Bounds on BeH₄⁶⁺ (centred square, R = 1.5 bohr) carried over from other molecules

Two electrons move in the continuum around fixed nuclei: H(1), H(2), H(3) and H(4) go round a square, at a distance R from Be at its centre, where R = 1.5. In atomic units Ĥ = h₁ + h₂ + 1/r₁₂, with h = −∇²/2 − 4/r_Be − 1/r_H(1) − 1/r_H(2) − 1/r_H(3) − 1/r_H(4). Energies omit the nuclear repulsion, 4·4/1.5 + 4·1/2.121 + 2·1/3 ≈ 13.219. The point group is D4h, with Be at (0, 0, 0) and H(1) at (1.50, 0, 0) and the others placed by symmetry. How well do certified results for other charges and sizes bound the energy E of its lowest singlet and triplet, with no new integral?

Bounds are rounded outwards (lower ones down, upper ones up), with L/κ and its weighted sum rounded down and the cost of missing charge up. Percentages come from the printed numbers.

Let another molecule have the certified lower bound L, and fit on some of these centres when enlarged κ times. Scaling gives κT − ΣZ/r + 1/r₁₂ ≥ L/κ with its charges Z, where T is the kinetic energy. Averaging over equivalent placings shares those charges out. From a library of solved molecules of comparable charge and size, a linear program picks some, with weights w that use no more repulsion than Ĥ has (Σw ≤ 1), and leave a share t = 1 − Σwκ ≥ 0 of T. If charges totalling z are missing once w is rounded down, they and tT are bounded like a hydrogenic atom, which costs z²/t for singlets and 5z²/(8t) for triplets. Then E is at least Σ wL/κ less that cost. Each row names a molecule, its charges and the centres that it is put on, and κ is the first two centres' distance here over that in the molecule (rounded up if irrational). The linear program is run with molecules of up to two, four and then five centres, and a run is left out if it closes under a tenth of the remaining gap to the direct upper bound below.

singlets of diatomics | L | κ | Z at Be | Z at H(1) | L/κ | w
Be₂⁶⁺ (4, 4) on Be, H(1) | −20.757 | 1.5/1.5 = 1 | 4 | 1 | −20.757 | 1
weighted sum |  | 1 | 4 | 1 | −20.7570 | 1

No charge is missing, so E ≥ −20.7570.

singlets of up to three centres | L | κ | Z at Be | Z at H(1) | L/κ | w
BeHe₂⁶⁺ (2, 4, 2) on H(1), Be, H(3) | −19.003 | 1.5/1.5 = 1 | 4 | 1 | −19.003 | 1
weighted sum |  | 1 | 4 | 1 | −19.0030 | 1

No charge is missing, so E ≥ −19.0030. From above, the library's best singlet trial function for this shape, that of HeH₄⁴⁺ (2, 1, 1, 1, 1) on Be, H(1), H(2), H(3), H(4), with κ = 0.5, has T ≤ 2.885, 1/r₁₂ ≤ 0.936 and Σ1/r ≥ 3.355 at Be and 0.671 at H(1)/H(2)/H(3)/H(4), so E ≤ 2.885/0.5² + (0.936 − 4·3.355 − 4·0.671)/0.5 ≤ −18.796.

triplets of diatomics | L | κ | Z at Be | Z at H(1) | L/κ | w
Be₂⁶⁺ (4, 4) on Be, H(1) | −20.686 | 1.5/1.5 = 1 | 4 | 1 | −20.686 | 1
weighted sum |  | 1 | 4 | 1 | −20.6860 | 1

No charge is missing, so E ≥ −20.6860.

triplets of up to three centres | L | κ | Z at Be | Z at H(1) | L/κ | w
BeHe₂⁶⁺ (2, 4, 2) on H(1), Be, H(3) | −15.470 | 1.5/1.5 = 1 | 4 | 1 | −15.470 | 1
weighted sum |  | 1 | 4 | 1 | −15.4700 | 1

No charge is missing, so E ≥ −15.4700.

triplets of up to five centres | L | κ | Z at Be | Z at H(1) | L/κ | w
HeH₄⁴⁺ (2, 1, 1, 1, 1) on Be, H(1), H(2), H(3), H(4) | −4.860 | 1.5/3 = 0.5 | 2 | 1 | −9.720 | 1
weighted sum |  | 0.5 | 2 | 1 | −9.7200 | 1

With z = 2 and t = 0.5, E ≥ −9.7200 − 5.0000 = −14.7200. From above, the library's best triplet trial function for this shape, that of HeH₄⁴⁺ (2, 1, 1, 1, 1) on Be, H(1), H(2), H(3), H(4), with κ = 0.5, has T ≤ 2.517, 1/r₁₂ ≤ 0.384 and Σ1/r ≥ 2.379 at Be and 0.750 at H(1)/H(2)/H(3)/H(4), so E ≤ 2.517/0.5² + (0.384 − 4·2.379 − 4·0.750)/0.5 ≤ −14.196.

Solving this system directly shows the losses. In brackets is each bound's distance from the direct upper bound, relative to the ionization energy (the ion's ground energy, from a separate trial function, less this level's upper bound: −10.667 + 18.991 = 8.324 for ¹A₁g, −10.667 + 14.521 = 3.854 for ³Eu):

spin | direct enclosure | direct, without electron repulsion | carried lower bounds | carried upper bound
singlet | [−18.99127132, −18.99126639] | −21.336 (28%) | −20.7570 (21%), −19.0030 (0.14%) | −18.796 (2.3%)
triplet | [−14.5216657, −14.5216016] | −15.419 (23%) | −20.6860 (160%), −15.4700 (25%), −14.7200 (5.1%) | −14.196 (8.4%)

The carried bounds alone put the triplet at least 4.0760 above the singlet.